Hydrogen in a spherical cavity with a harmonic potential: hypervirial bounds

In atomic units, H = −½∇² − 1/r + 32r² acts in the 3D continuum region r < 0.5, with ψ = 0 at r = 0.5. Use moments of the density to locate E, the lowest level with ℓ = 0, and its force on the wall at r = R = 0.5, meaning −∂E/∂R at fixed potential. Levels are counted within that sector.

Bounds, including intermediate ones, are rounded outwards (lower ones down, upper ones up), and the e at which the search starts is rounded down. Gaps come from the printed numbers.

With r = ½x and e = ½E, u = r × (radial function) obeys −u″ + Qu = eu, where Q = −1/x + 4x². Let ∫u² dx = 1 and w = u′(1)². For g(0) = 0, the commutator with g∂ + ∂g gives ⟨Dg⟩ = g(1)w, where Dg = ½g‴ + 2(e − Q)g′ − Q′g. So
  g = x: w = 2e + ⟨1/x⟩ − 16⟨x²⟩
  g = x²: w = 4e⟨x⟩ + 3 − 24⟨x³⟩
  g = x³: w = 6e⟨x²⟩ + 3 + 5⟨x⟩ − 32⟨x⁴⟩
  g = x⁴: w = 8e⟨x³⟩ + 12⟨x⟩ + 7⟨x²⟩ − 40⟨x⁵⟩
  g = x⁵: w = 10e⟨x⁴⟩ + 30⟨x²⟩ + 9⟨x³⟩ − 48⟨x⁶⟩
  g = x⁶: w = 12e⟨x⁵⟩ + 60⟨x³⟩ + 11⟨x⁴⟩ − 56⟨x⁷⟩
  g = x⁷: w = 14e⟨x⁶⟩ + 105⟨x⁴⟩ + 13⟨x⁵⟩ − 64⟨x⁸⟩
If Dg > 0 inside and g(1) ≤ 0, the two sides have opposite signs, so no level has that e. Dg is linear in e, so checking two energies excludes all between. The windows below are placed knowing the levels, from local-energy bounds.

The term 32r² is at least 0. Removing the wall at r = 0.5 lowers every level, to the Coulomb level n = 1, so E ≥ −1²/(2·1²) = −0.5000. The search therefore starts at e = −1.

g = 2x − 5x² + 3x³ has g(1) = 0 and
  x·Dg = e(4x − 20x² + 18x³) + 2 − 6x + 15x² − 32x³ + 120x⁴ − 96x⁵.
At e = −1 that is 2 − 10x + 35x² − 50x³ + 120x⁴ − 96x⁵, whose coefficients of x^j(1 − x)^(5 − j) are 2, 0, 15, 15, 95, 1.
At e = 3 that is 2 + 6x − 45x² + 22x³ + 120x⁴ − 96x⁵, which stays above 0.68 on 0 < x < 1, coming closest near x = 0.41.
This excludes −1 ≤ e ≤ 3.

g = x − 5x² + 5x³ − x⁴ has g(1) = 0 and
  x·Dg = e(2x − 20x² + 30x³ − 8x⁴) + 1 + 13x² − 23x³ + 120x⁴ − 160x⁵ + 40x⁶.
At e = 3 that is 1 + 6x − 47x² + 67x³ + 96x⁴ − 160x⁵ + 40x⁶, which stays above 0.79 on 0 < x < 1, coming closest near x = 0.29.
At e = 4 that is 1 + 8x − 67x² + 97x³ + 88x⁴ − 160x⁵ + 40x⁶, which stays above 0.29 on 0 < x < 1, coming closest near x = 0.34.
This excludes 3 ≤ e ≤ 4.

g = x − 2x² − 6x³ + 17x⁴ − 14x⁵ + 4x⁶ has g(1) = 0 and
  x·Dg = e(2x − 8x² − 36x³ + 136x⁴ − 140x⁵ + 48x⁶) + 1 − 24x + 174x² − 317x³ + 162x⁴ + 236x⁵ − 680x⁶ + 672x⁷ − 224x⁸.
At e = 4 that is 1 − 16x + 142x² − 461x³ + 706x⁴ − 324x⁵ − 488x⁶ + 672x⁷ − 224x⁸, which stays above 0.41 on 0 < x < 1, coming closest near x = 0.09.
At e = 6.5 that is 1 − 11x + 122x² − 551x³ + 1046x⁴ − 674x⁵ − 368x⁶ + 672x⁷ − 224x⁸, which stays above 0.057 on 0 < x < 1, coming closest near x = 0.48.
This excludes 4 ≤ e ≤ 6.5.

g = x − 20x² + 56x³ − 145x⁵ + 159x⁶ − 51x⁷ has g(1) = 0 and
  x·Dg = e(2x − 80x² + 336x³ − 1450x⁵ + 1908x⁶ − 714x⁷) + 1 + 108x + 280x² − 4366x³ + 8715x⁴ − 5398x⁵ − 663x⁶ + 6960x⁷ − 8904x⁸ + 3264x⁹.
At e = 16 that is 1 + 140x − 1000x² + 1010x³ + 8715x⁴ − 28598x⁵ + 29865x⁶ − 4464x⁷ − 8904x⁸ + 3264x⁹, which stays above 0.58 on 0 < x < 1, coming closest near x = 0.59.
At e = 22 that is 1 + 152x − 1480x² + 3026x³ + 8715x⁴ − 37298x⁵ + 41313x⁶ − 8748x⁷ − 8904x⁸ + 3264x⁹, which stays above 0.61 on 0 < x < 1, coming closest near x = 0.23.
This excludes 16 ≤ e ≤ 22.

Local-energy bounds show that the lowest level is the only one between e = 6.5 and 16, with the next Δ ≈ 29.2 higher. For each degree of g, linear programs extend chains of excluded windows inwards from those two values until the steps become small, each aimed part of the way to the known level and checked exactly. On what is left, any g with g(1) = 1 puts w between the extremes of Dg.
degree | new windows | e ≥ | e ≤ | gap/Δ | w ≥ | w ≤ | seconds
4 | 0 | 6.5 | 16.0 | 0.33 | 11 | 34 | 0.06
6 | 11 | 7.9 | 10.6 | 0.092 | 14.5 | 20.4 | 0.2
8 | 9 | 8.3 | 10.1 | 0.062 | 15.1 | 19.2 | 0.3
10 | 22 | 8.40 | 8.78 | 0.013 | 15.25 | 16.13 | 0.6
12 | 11 | 8.40 | 8.67 | 0.0092 | 15.27 | 15.87 | 0.5
14 | 4 | 8.41 | 8.66 | 0.0086 | 15.29 | 15.85 | 0.5
16 | 4 | 8.42 | 8.65 | 0.0079 | 15.30 | 15.82 | 0.5
The best of these give 16.84 ≤ E ≤ 17.30, and the force w/(2R³) = w/0.25 lies between 61.2 and 63.3.

The eigenfunction has e ≈ 8.43, ⟨1/x⟩ ≈ 2.616, ⟨x⟩ ≈ 0.4761 and ⟨x²⟩ ≈ 0.2597 (uncertified), so the first relation reads w ≈ 16.86 + 2.62 − 4.16 ≈ 15.3.